The spin of five strongly repelling electrons on a seven-dot piece of the triangular lattice

The dots, with one orbital each, lie on a triangular grid:

 1       2
   3   4   5
     6   7

The 10 nearest-neighbour bonds are 3–4–5, 6–7, 1–3, 2–4, 2–5, 3–6, 4–6, 4–7 and 5–7. The Hamiltonian is H = −t Σ hᵢⱼ + U Σ nᵢ↑nᵢ↓, where hᵢⱼ = Σσ (c†ᵢσ cⱼσ + h.c.) hops along a bond. Here t = 1, so energies are in units of t.

This finite Hubbard model holds five electrons, and E(S) is its lowest energy with total spin S. Which spin does the ground state have at large U, and from which U on can that be proved?

Each U that suffices for the proof is rounded up, as are bounds marked ≤. Ratios come from the printed numbers.

The one-electron levels are −3.25296, −1.26565, −0.45118, 0.30167, 1.20582, 1.53876 and 1.92354. The fully polarized state fills the lowest five, for an energy of −3.4623 at any U. Let T be the hopping, P project on states with no doubly occupied dot, and Q = 1 − P. At U = ∞ only PTP is left.

S | multiplets in P | in Q | lowest of T | lowest of PTP
1/2 | 105 | 385 | −9.4884 | −4.4636
3/2 | 84 | 140 | −7.9211 | −4.4335
5/2 | 21 | 0 | −3.4623 | −3.4623

The doublet wins at U = ∞, and since that state feels no repulsion, its energy E* ≈ −4.4636 is an upper bound at every U. For another spin, let γ be the height of PTP above E*, and κ the depth of T below E*, so that Q(H − E*)Q ≥ U − κ. With B = QTP, the Schur complement shows that this spin lies above E* once U > κ + ‖B(PTP − E*)⁻¹B†‖, and more crudely once U > κ + ‖B‖²/γ. For S = 3/2 the crude value is about 3.4575 + 15.43/0.0301. Keeping all of QHQ gives the exact U at which the spin passes E*. Each value is rounded up and verified (0.04 s in all), and covers every larger U. S = 5/2 has no states in Q, and stays above E*.

S | κ | γ | ‖B‖² | U that suffices: crude | with the resolvent | with all of QHQ
3/2 | 3.4575 | 0.0301 | 15.43 | 517 | 482 | 476

So the ground state is a doublet for every U ≥ 476. The crude test asks for 1.09 times that, and the resolvent for 1.01 times. The doublet's own energy is lower at finite U, and an upper bound found at one U holds for all smaller U. Using it in place of E* extends the proof a step at a time.

from U | E(1/2) ≤ | first other spin to reach it | proved down to U
476 | −4.5004 | 3/2 | 213
213 | −4.5458 | 3/2 | 127
127 | −4.6013 | 3/2 | 83.8
83.8 | −4.6714 | 3/2 | 58.6
58.6 | −4.7590 | 3/2 | 42.3
42.3 | −4.8690 | 3/2 | 31
31 | −5.0094 | 3/2 | 22.9
22.9 | −5.1880 | 3/2 | 16.9

Together these prove S = 1/2 for all U ≥ 16.9, where we stop. Uncertified values of E(S) − E*, for the spins that depend on U, are:

U | S = 1/2 | S = 3/2
10 | −1.483 | −1.123
20 | −0.820 | −0.619
50 | −0.345 | −0.247
100 | −0.175 | −0.111
200 | −0.088 | −0.041
500 | −0.035 | 0.001
1000 | −0.018 | 0.016

Other electron numbers N < 7 go the same way. Near ties at U = ∞ are left undecided.

N | E* | other S | κ | γ | ‖B‖² | U with the resolvent | with all of QHQ
2 | −5.1305 (S = 0) | 1 | −0.6119 | 0.6119 | 0.00 | 0 | 0
3 | −5.7666 (S = 1/2) | 3/2 | −0.7968 | 0.7968 | 0.00 | 0 | 0
4 | −5.5159 (S = 0) | 1 | 2.7069 | 0.0214 | 15.51 | 587 | 582
4 | the same | 2 | −0.8478 | 0.8478 | 0.00 | 0 | 0
6 | −2.837 (S = 0 or 1, within 0.01) | – | – | – | – | – | –